Ising model on the breathing square lattice, with J₁, J₂, J₃, J₄ and J₅

The infinite breathing square lattice has sites (0,0), (3,0), (0,3), (3,3), repeated with periods (7,0) and (0,7), with metric R² = x² + y². Each site has a spin σ = ±1, and H = Σ J σᵢσⱼ, counting each pair once, with couplings labelled by symmetry class.

class | R² | example | pairs per site
1 | 9 | (0,0) to (3,0) | 1
2 | 16 | (−4,0) to (0,0) | 1
3 | 18 | (0,0) to (3,3) | 1/2
4 | 25 | (−4,0) to (0,3) | 1
5 | 32 | (−4,−4) to (0,0) | 1/2

Bound the ground-state energy per site, E₀, for (J₁, J₂, J₃, J₄, J₅) = (10, −6, 7, −5, 4), (−12, −3, −7, 1, 11), (5, 2, 4, 3, 1) and (3, 2, 1, −1, 1).

With spatial averages C = ⟨σᵢσⱼ⟩, the energy per site is E = J₁C₁ + J₂C₂ + (1/2)J₃C₃ + J₄C₄ + (1/2)J₅C₅. An inequality that holds in every state of a small cluster can be averaged over all the cluster's symmetry images. That makes it a linear constraint on these moments in any configuration, periodic or not. Below, a, b, c, … are the values on a cluster's sites, in order, and brackets give the classes of their pairs. Each step adds a constraint that the last optimum violates, and minimizes E again. The steps were picked from a wider search, with the final certificate known.

For (10, −6, 7, −5, 4), E = 10C₁ − 6C₂ + (7/2)C₃ − 5C₄ + 2C₅. Term by term, E ≥ −53/2 at the moments (C₁, C₂, C₃, C₄, C₅) = (−1, 1, −1, 1, −1).
On the right triangle a (−4,0), b (0,0), c (0,3) [bc in class 1; ab in 2; ac in 4], ⟨(b+c−a)²⟩ = 3 + 2C₁ − 2C₂ − 2C₄ ≥ 1, as the sum is odd, so L₁ = 1 + C₁ − C₂ − C₄ ≥ 0. It was −2 at the last optimum; now linear programming gives E ≥ −33/2 at (−1, 1, −1, −1, −1).
On the right triangle a (0,0), b (3,0), c (0,3) [ab, ac in 1; bc in 3], (a+b+c)² ≥ 1 gives L₂ = 1 + 2C₁ + C₃ ≥ 0. It was −2; now E ≥ −23/2 at (0, 1, −1, 0, −1).
On (0,−4), (−4,0), (0,0) [ac, bc in 2; ab in 5], (a+b−c)² ≥ 1 gives L₃ = 1 − 2C₂ + C₅ ≥ 0. It was −2; now E ≥ −21/2 at (0, 0, −1, 1, −1).
The certificate is E + 21/2 = 5L₁ + (5/2)L₂ + (1/2)L₃ + (1 + C₃) + (3/2)(1 + C₅), in which no term is negative. From above, a search of periodic cells suggests σ = −1 only where 3x + y ≡ 0, 5, 9, 10 mod 14 (8-site cell). Per cell 4 of 8, 4 of 8, 4 of 4, 0 of 8 and 4 of 4 pairs are antiparallel, which matches the optimum, so E₀ = −21/2.
Relative to the ordering energy (a uniformly random configuration’s energy minus this one’s), 21/2, the gap went 152%, 57%, 9.5%, 0, and dropping one constraint reopens it to 48% (L₁), 48% (L₂) or 9.5% (L₃). For general couplings the multipliers are −J₄ on L₁, (J₁ + J₄)/2 on L₂, (J₄ − J₂)/2 on L₃, (J₃ − J₁ − J₄)/2 on (1 + C₃) and (J₂ − J₄ + J₅)/2 on (1 + C₅). Varying J₅ alone, the proof holds for J₅ ≥ 1.

For (−12, −3, −7, 1, 11), E = −12C₁ − 3C₂ − (7/2)C₃ + C₄ + (11/2)C₅. With L₁ to L₃, E ≥ −22 at (1, 0, 1, −1, −1).
On the sites of L₁, (a−b+c)² ≥ 1 gives L₄ = 1 − C₁ − C₂ + C₄ ≥ 0. It was −1; now E ≥ −21 at (1, 0, 1, 0, −1).
The certificate is E + 21 = L₃ + L₄ + 11(1 − C₁) + (7/2)(1 − C₃) + (9/2)(1 + C₅). Take σ = −1 only where y ≡ 0, 3 mod 14 (8-site cell). Per cell 0 of 8, 4 of 8, 0 of 4, 4 of 8 and 4 of 4 pairs are antiparallel, which matches the optimum, so E₀ = −21.
Relative to the ordering energy, 21, the gap went 4.8%, 0, and dropping one constraint reopens it to 9.5% (L₃) or 4.8% (L₄). As C₄ = −(1/2)L₃ + L₄ − (1 − C₁) + (1/2)(1 + C₅), any configuration within ε of E₀ has −(1/2)ε ≤ C₄ ≤ ε.

For (5, 2, 4, 3, 1), E = 5C₁ + 2C₂ + 2C₃ + 3C₄ + (1/2)C₅. With L₁ to L₄, E ≥ −17/2 at (−1, −1, 1, −1, −1).
On the sites of L₁, (a+b+c)² ≥ 1 gives L₅ = 1 + C₁ + C₂ + C₄ ≥ 0. It was −2; now E ≥ −11/2 at (0, 0, −1, −1, −1).
The certificate is E + 11/2 = (3/2)L₂ + 2L₅ + (1/2)(1 + C₃) + (1 + C₄) + (1/2)(1 + C₅). Take σ = −1 only where x ≡ 3 mod 7 (4-site cell). Per cell 2 of 4, 2 of 4, 2 of 2, 4 of 4 and 2 of 2 pairs are antiparallel, which matches the optimum, so E₀ = −11/2.
Relative to the ordering energy, 11/2, the gap went 55%, 0, and dropping one constraint reopens it to 36% (L₂) or 55% (L₅). For general couplings the multipliers are (J₁ − J₂)/2 on L₂, J₂ on L₅, (J₂ + J₃ − J₁)/2 on (1 + C₃), J₄ − J₂ on (1 + C₄) and J₅/2 on (1 + C₅). Varying J₄ alone, the proof holds for J₄ ≥ 2.

For (3, 2, 1, −1, 1), E = 3C₁ + 2C₂ + (1/2)C₃ − C₄ + (1/2)C₅. With L₁ to L₅, E ≥ −6 at (−1, −1, 1, 1, −1).
On the sites of L₃, (a+b+c)² ≥ 1 gives L₆ = 1 + 2C₂ + C₅ ≥ 0. It was −2; now E ≥ −5 at (−1, −1, 1, 1, 1).
The certificate is E + 5 = (1/2)L₂ + (1/2)L₆ + 2(1 + C₁) + (1 + C₂) + (1 − C₄). Take σ = −1 only where x + y ≡ 3 mod 7 (4-site cell). Per cell 4 of 4, 4 of 4, 0 of 2, 0 of 4 and 0 of 2 pairs are antiparallel, which matches the optimum, so E₀ = −5.
Relative to the ordering energy, 5, the gap went 20%, 0, and dropping one constraint reopens it to 20% (L₂) or 20% (L₆). As C₃ = 1 + L₂ − 2(1 + C₁), and C₃ ≤ 1 always, any configuration within ε of E₀ has 1 − ε ≤ C₃ ≤ 1.

The searches whose results were kept took 0.4 s.